Klein–Gordon levels of a spinless particle in a logarithmically softened charge, from both sides

In the continuum in three dimensions (ħ = c = 1, unit mass), (E − V)²ψ = (1 − ∇²)ψ with V = −0.5 ln(1 + 4/r). Bound the lowest positive E for ℓ = 0, ℓ = 1 and ℓ = 2. Errors are relative to the binding energy 1 − E.

Bounds are rounded outwards (lower ones down, upper ones up). Errors come from the printed numbers.

In each sector, and for any φ(r), completing a square gives 1 − ∇² ≥ M = 1 + φ′ + (2ℓ + 2)φ/r − φ². A solution needs (E − V)² ≥ M somewhere, and V ≤ 0, so E ≥ inf L with L = V + √M. From above, a trial energy E < 1 is at or above the level once ⟨(E − V)²⟩ ≥ 1 + ⟨p²⟩ in some state, so any reduced radial function u gives E ≤ ⟨V⟩ + √(1 + ⟨p²⟩ − ⟨V²⟩ + ⟨V⟩²). From a simple start, and with coefficients from convex optimization, each step adds the term that does best and can be rounded and proved in interval arithmetic, with near ties going to the shorter formula. A few of the others, picked by rank, are compared with it, using unrounded and uncertified optima. The tables give L at a few radii, the lower bound's error, and the time to round and prove it. Errors are measured from the middle of a validated node count's interval.

Take ℓ = 0.
1. With φ = 0.66, M = 1.32/r + 0.5644 and L ≥ 0.552, tightest at r ≈ 1.5.
2. Adding r/(0.5 + r) removes 90% of the error. That gain would be 98% as large with 1/(1 + r) and 44% with r/(1 + r²). With φ = 0.09 + 0.682r/(0.5 + r), M = 0.18/r + 0.9919 + 2.046/(0.5 + r) − 0.12276r/(0.5 + r) − 0.682r/(0.5 + r)² − 0.465124r²/(0.5 + r)² and L ≥ 0.5847, tightest at r ≈ 0.13 and 1.9.
3. Adding r e^(−0.2r) removes 89% of the error. That gain would be 99% as large with r/(1 + r²) and 51% with 1/(5 + r). With φ = 0.12 + 0.579r/(0.5 + r) + 0.0383r e^(−0.2r), φ′ + 2φ/r = 0.24/r + 1.158(3 + 4r)/(1 + 2r)² + 0.00766(15 − r)e^(−0.2r) and L ≥ 0.58798, tightest at r ≈ 1.2 and 2.9.
A node count gives 0.588376 < E < 0.588377.
step | L(0.3) | L(0.95) | L(1.9) | L(3.3) | L(6) | error | time
1 | 0.897 | 0.572 | 0.556 | 0.585 | 0.630 | 8.8% | 20 ms
2 | 0.5970 | 0.5903 | 0.5847 | 0.5887 | 0.5991 | 0.89% | 70 ms
3 | 0.58830 | 0.58804 | 0.58807 | 0.58806 | 0.59433 | 0.096% | 0.2 s
u = r e^(−0.62r) has ⟨p²⟩ = 0.3844, ⟨V⟩ ≈ −0.56501 and ⟨V²⟩ ≈ 0.36672, so the root is about 1.15625 and E ≤ 0.5913 (0.71%). u = r e^(−0.699√(r² + 0.64)) has ⟨p²⟩ ≈ 0.395089, ⟨V⟩ ≈ −0.574495 and ⟨V²⟩ ≈ 0.372397, so the root is about 1.163072 and E ≤ 0.58858 (0.049%). The Schrödinger level, near 0.6188 with its rest mass, is too high by about 7.4%.

Take ℓ = 1.
1. With φ = 0.55, M = 2.2/r + 0.6975 and L ≥ 0.7702, tightest at r ≈ 3.8.
2. Adding r/(1 + r) removes 99% of the error. That gain would be 93% as large with r/(1 + r²). With φ = 0.145 + 0.4793r/(1 + r), M = 0.58/r + 0.978975 + 2.3965/(1 + r) − 0.138997r/(1 + r) − 0.4793r/(1 + r)² − 0.22972849r²/(1 + r)² and L ≥ 0.779629, tightest at r ≈ 4.7.
3. Adding r/√(4 + r²) removes 76% of the error. That gain would be 91% as large with e^(−0.2r). With φ = 0.1428 + 0.495r/(1 + r) − 0.011667r/√(4 + r²), φ′ + 4φ/r = 0.5712/r + 0.495(5 + 4r)/(1 + r)² − 0.046668(5 + r²)/(4 + r²)^(3/2) and L ≥ 0.779689, tightest at r ≈ 1.9 and 5.1.
A node count gives 0.7797082 < E < 0.7797083.
step | L(1) | L(2.5) | L(4.2) | L(6.4) | L(10) | error | time
1 | 0.8975 | 0.7782 | 0.7706 | 0.7777 | 0.7896 | 4.3% | 10 ms
2 | 0.779727 | 0.779774 | 0.779636 | 0.779687 | 0.779924 | 0.036% | 70 ms
3 | 0.780089 | 0.779694 | 0.779691 | 0.779693 | 0.779715 | 0.0087% | 0.2 s
u = r² e^(−0.53r) has ⟨p²⟩ = 0.2809, ⟨V⟩ ≈ −0.344869 and ⟨V²⟩ ≈ 0.133733, so the root is about 1.125212 and E ≤ 0.78035 (0.29%). u = r^2.25 e^(−0.594r) has ⟨p²⟩ ≈ 0.2800286, ⟨V⟩ ≈ −0.3457597 and ⟨V²⟩ ≈ 0.1328354, so the root is about 1.1254968 and E ≤ 0.779738 (0.014%).

Take ℓ = 2. As V ≥ −2/r, N = ½ + √(6.25 − 4) ≈ 2.00000 gives E ≥ N/√(N² + 4) ≥ 0.707 (117%).
1. With φ = 0.46, M = 2.76/r + 0.7884 and L ≥ 0.8615, tightest at r ≈ 6.9.
2. Adding 1/(1 + r) removes 95% of the error. That gain would be 97% as large with r/√(25 + r²). With φ = 0.4985 − 0.405/(1 + r), M = 2.991/r + 0.75149775 − 2.43/(r(1 + r)) + 0.403785/(1 + r) + 0.240975/(1 + r)² and L ≥ 0.8647, tightest at r ≈ 7.1.
3. Adding r/√(4 + r²) removes 98% of the error. That gain would be 98% as large with r/(2 + r). With φ = 0.5295 − 0.4427/(1 + r) − 0.027674r/√(4 + r²), φ′ + 6φ/r = 3.177/r − 0.4427(6 + 5r)/(r(1 + r)²) − 0.055348(14 + 3r²)/(4 + r²)^(3/2) and L ≥ 0.8648517, tightest at r ≈ 8.6.
A node count gives 0.86485423 < E < 0.86485424.
step | L(3) | L(4.8) | L(7.2) | L(10) | L(20) | error | time
1 | 0.8834 | 0.8646 | 0.8615 | 0.8635 | 0.8713 | 2.5% | 20 ms
2 | 0.86554 | 0.86489 | 0.86471 | 0.86482 | 0.86541 | 0.11% | 80 ms
3 | 0.8648572 | 0.8648540 | 0.8648525 | 0.8648525 | 0.8648764 | 0.0019% | 0.2 s
u = r³ e^(−0.45r) has ⟨p²⟩ = 81/400 = 0.2025, ⟨V⟩ ≈ −0.228973 and ⟨V²⟩ ≈ 0.058083, so the root is about 1.094004 and E ≤ 0.86504 (0.14%). u = r^3.29 e^(−0.49r) has ⟨p²⟩ ≈ 0.19997217, ⟨V⟩ ≈ −0.22823015 and ⟨V²⟩ ≈ 0.05722226, so the root is about 1.09308687 and E ≤ 0.8648568 (0.0019%).

Without the node counts, the best bounds above put the steps from one of these levels to the next between 0.19110 and 0.19176, and between 0.085113 and 0.085168.